Proving the ground-state spin of an eight-site piece of the triangular lattice as a site energy varies

The sites, with one orbital each, lie on a triangular grid:

 1       2
   3   4   5   6
     7       8

The 10 nearest-neighbour bonds are 3–4–5–6, 1–3, 2–4, 2–5, 3–7, 4–7, 5–8 and 6–8. The Hamiltonian is H = −t Σ hᵢⱼ + U Σ nᵢ↑nᵢ↓ + V Σ (nᵢ − 1)(nⱼ − 1), where hᵢⱼ = Σσ (c†ᵢσ cⱼσ + h.c.) hops along a bond. Here t = −1, U = 6 and V = 2 on the bonds, so energies are in units of |t|.

Let H(λ) be this Hamiltonian with the energy of sites 6 and 8 lowered by λ. E(S) is the finite model's lowest energy with four electrons and total spin S. Which spin is lowest at each point of 2 ≤ λ ≤ 6?

Lower bounds are rounded down, intervals where the spin is proved are rounded inwards, and those that contain a crossing outwards. Percentages come from the printed intervals.

Values on a grid prove nothing in between, but each E is a minimum of functions linear in λ, and so is concave. It therefore lies above the chord through any two lower bounds, between their points, and below the straight line ⟨H(λ)⟩ of any one trial state, whose slope is that state's occupation of the shifted sites, with a minus sign. The lower bounds below come from verified Cholesky factorizations (the numbers of multiplets are 336 for S = 0 and 378 for S = 1; 0.5 s in all), and the lines from the lowest state at each point, rounded upwards.

λ | E(0) ≥ | line above E(0) | E(1) ≥ | line above E(1) | other spins ≥
2 | −5.9913 | −3.5149 − 1.2381λ | −6.0916 | −3.5557 − 1.2678λ | −5.8636
3 | −7.2990 | −3.1382 − 1.3868λ | −7.4383 | −3.1321 − 1.4353λ | −7.1758
3.95 | −8.8787 | −1.2314 − 1.936λ | −8.8903 | −2.4927 − 1.6196λ | −8.5869
4 | −8.9756 | −1.2209 − 1.9386λ | −8.9715 | −2.4568 − 1.6286λ | −8.6660
6 | −12.9162 | −0.9611 − 1.9925λ | −12.5298 | −0.6378 − 1.9819λ | −12.1364

The lines above E(0) from λ = 4 and 6 meet at λ ≈ 4.82004, at a height of −10.5650. The nearest rival chord, under E(1), is at −10.4305 there and clears both ends too, so S = 0 on that whole interval. Between λ = 3.95 and 4, the chord under E(0) minus the line −2.4927 − 1.6196λ above E(1) goes from 0.01142 to −0.0045, which gives S = 1 from 3.95 up to 3.9858. Between λ = 4 and 3.95, the chord under E(1) minus the line −1.2209 − 1.9386λ above E(0) goes from 0.0038 to −0.01193, which gives S = 0 from 4 down to 3.988. The points were chosen one at a time, each near the middle of a long stretch that was still open. Using every interval's chords and the lines from its two ends, they decide this much:

point added | proved | share of the range left open
2 and 6 | S = 1 on (2, 2.21); S = 0 on (5, 6) | 70%
4 | S = 1 on (2, 2.44); S = 0 on (4, 6) | 39%
3 | S = 1 on (2, 3.908); S = 0 on (3.991, 6) | 2.1%
3.95 | S = 1 on (2, 3.9858); S = 0 on (3.9875, 6) | 0.043%

The triplet and the singlet cross somewhere in 3.9858 ≤ λ ≤ 3.9875. At λ = 4 their lines' slopes are −1.6286 and −1.9386, so raising λ favours the singlet.